The low levels of He₂H⁴⁺ as an evenly spaced chain

Nuclei 1–3, of charges 2, 1, 2, are fixed on the z axis at 0, 1.5 and 3. An electron in ℝ³, at distances r₁, r₂, r₃ from them, has H = −½Δ − 2/r₁ − 1/r₂ − 2/r₃ in atomic units. Which levels lie below −1.125, and in what order?

Bounds are rounded outwards (lower ones down, upper ones up). Gaps come from the printed bounds.

The point group D∞h makes the sites within {1,3} equivalent. Sectors with axial angular momentum 0, 1, 2 are σ, π, δ, and g or u is the parity; πu and πg are 2-fold. The second level of σg is called 2σg. One s orbital on each of the 3 sites spans 2×σg and σu, and the 9 p orbitals span σg, 2×σu, 2×πu and πg.

The table gives the distances Rᵢⱼ and, from their unrounded values, the potential of the other charges Zⱼ and ⟨H⟩ (rounded up) in each nucleus's own 1s orbital.
site | to 1 | to 2 | to 3 | Σ Zⱼ/Rᵢⱼ | 1s energy
1 | 0 | 1.5 | 3 | 1.33 | −3.32
2 | 1.5 | 0 | 1.5 | 2.67 | −2.83

By Birman–Schwinger, the levels below −(1.5)²/2 are as many as the eigenvalues above 1.5 of Σ ZᵢPᵢₙ/n, where Zᵢ is site i's charge and Pᵢₙ projects on its shell n of Sturmians (hydrogen orbitals with exponent 1.5) in the inner product of −½Δ + 1.125. Past shell N, replacing 1/n by 0 can only lower that count, and by 1/(N+1) only raise it. The larger count is finite once 5/(N+1) < 1.5, from N = 3 on. Interval arithmetic gives these numbers of levels in each sector, and of states in all:
N | σg | σu | πu | πg | others | states | time
2 | ≥2 | ≥1 | ≥0 | ≥0 | ≥0 | ≥3 | 20 ms
3 | 2–4 | 1–3 | 1–2 | 0–1 | 0–1 | 5–15 | 50 ms
4 | 3–4 | 1–3 | 1 | 0–1 | 0 | 6–11 | 70 ms
6 | 3 | 2 | 1 | 1 | 0 | 9 | 90 ms
Once angular momentum 3 has no level, the centrifugal term empties all higher ones. So exactly 9 states, not counting spin, lie below −1.125.

Moving the exponent from 1.5 until a count changes encloses each level E.
level | N=4 (0.2 s) | N=8 (0.2 s) | N=20 (1.2 s) | functions | last gap/(−E)
1σg | [−3.74, −3.22] | [−3.548, −3.458] | [−3.5153, −3.5064] | 320 | 0.3%
2σg | [−2.48, −1.73] | [−2.30, −2.18] | [−2.255, −2.243] | 320 | 0.5%
3σg | [−1.53, −1.28] | [−1.443, −1.406] | [−1.4285, −1.4247] | 320 | 0.3%
1σu | [−3.62, −2.80] | [−3.36, −3.21] | [−3.305, −3.290] | 310 | 0.5%
2σu | [−1.42, −0.98] | [−1.289, −1.243] | [−1.2714, −1.2677] | 310 | 0.3%
1πu | [−1.80, −1.68] | [−1.7689, −1.7621] | [−1.76727, −1.76704] | 290 | 0.01%
1πg | [−1.43, −1.10] | [−1.358, −1.339] | [−1.35301, −1.35240] | 280 | 0.05%
Of 17 pairs of levels in different sectors, these columns order 12, 17 and 17. N = 20 proves 1σg < 1σu < 2σg < 1πu < 3σg < 1πg < 2σu.

The first excitation, to 1σu, costs between 0.201 and 0.226.

With all lengths times 2, N = 20 gives 1σg in [−2.691, −2.645], 1σu in [−2.689, −2.643], 2σg in [−1.7922, −1.7872], 1πu in [−1.21755, −1.21671], 3σg in [−1.044, −1.032], 1πg in [−1.1085, −1.1064] and 2σu in [−1.226, −1.212]. So on the way 3σg crosses 1πg, 3σg crosses 2σu and 1πg crosses 2σu.